Three bosons on a ring with a lattice of six wells

Three bosons (ħ = m = 1) move in the continuum on a ring of circumference 12, with −6 ≤ x ≤ 6, in the potential v(x) = −0.5 cos(πx). They have the Rydberg-dressed repulsion w(r) = 0.5/[1 + r⁶] along the chord r = (12/π)|sin(πΔx/12)|. E is the lowest level without flux. What does a flux Φ of half a quantum do?

Bounds, including those on one-particle levels, are rounded outwards (lower ones down, upper ones up). Gaps come from the printed numbers.

The lowest one-particle levels are:
Φ | orbital | free wavenumber | energy to first order in v | certified at least
0 | 1 | 0 | 0 + 0 | −0.0253
0 | 2, 3 | ±(1/6)π | 0.1371 + 0 ± 0 | 0.1087, 0.1087
0 | 4, 5 | ±(1/3)π | 0.5483 + 0 ± 0 | 0.5036, 0.5036
½ | 1, 2 | ±(1/12)π | 0.0343 + 0 ± 0 | 0.0083, 0.0083
Dropping w gives E ≥ −3 × 0.0253 = −0.0759.

A preliminary trial state gives E ≤ 0.1. Bazley's inequality w ≥ P[P(w + c)⁻¹P]⁻¹P − c holds for any projection P and shift c > 0. If P keeps the orbital products with energy under the cutoff 0.1 + 3c, all others stay at or above 0.1, and a finite matrix gives the bound. Projected singly, the pairs in the orbitals (1,1,1), even or odd under exchange, would trade means for harmonic means:
pair | number | ⟨w⟩ | 1/⟨1/(w + 0.02)⟩ − 0.02
(1,1) even | 3 | 0.089 | 0.009
First order is about −0.0759 + 3 × 0.089 ≈ 0.191. The cutoff 0.16 keeps three states and gives −0.050.

Rayleigh–Ritz gives upper bounds, and gaps are relative to w's effect, 0.169.
c | cutoff | states | lower | upper | gap | time
0.02 | 0.16 | 3 | −0.05 | 0.20 | 148% | 40 ms
0.1 | 0.4 | 10 | 0.026 | 0.120 | 56% | 40 ms
0.3 | 1 | 26 | 0.077 | 0.097 | 12% | 40 ms
0.7 | 2.2 | 67 | 0.0891 | 0.0942 | 3.0% | 50 ms
1.5 | 4.6 | 181 | 0.09260 | 0.09313 | 0.31% | 60 ms
3 | 9.1 | 456 | 0.09287 | 0.09310 | 0.14% | 0.14 s
7 | 21.1 | 1527 | 0.093025 | 0.093060 | 0.021% | 1.5 s
At the fixed cutoff 9.1, c = 0.15 gives 0.09154, c = 1.5 gives 0.09269, c = 3 gives 0.09287 and c = 3.3 gives only the omitted states' 9.1 − 3 × 3.3 = −0.8. Altogether 0.093025 ≤ E ≤ 0.093060.

The same method encloses the other state.
state | bound without w | main orbitals and weight | lower | upper | minus E
lowest level at Φ = ½ | 0.0249 | degenerate | 0.193362 | 0.193397 | [0.100302, 0.100372]
The flux raises the ground state by between 0.100302 and 0.100372.

Other repulsions give:
w | ground state at Φ = 0 | at Φ = ½ | shift
0.05/[1 + r⁶] | [−0.05068, −0.05066] | [0.04999, 0.05000] | [0.10065, 0.10068]
0.125/[1 + r⁶] | [−0.01832, −0.01829] | [0.08231, 0.08234] | [0.10060, 0.10066]
0.25/[1 + r⁶] | [0.02615, 0.02623] | [0.12670, 0.12677] | [0.10047, 0.10062]
0.75/[1 + r⁶] | [0.14100, 0.14141] | [0.24113, 0.24154] | [0.09972, 0.10054]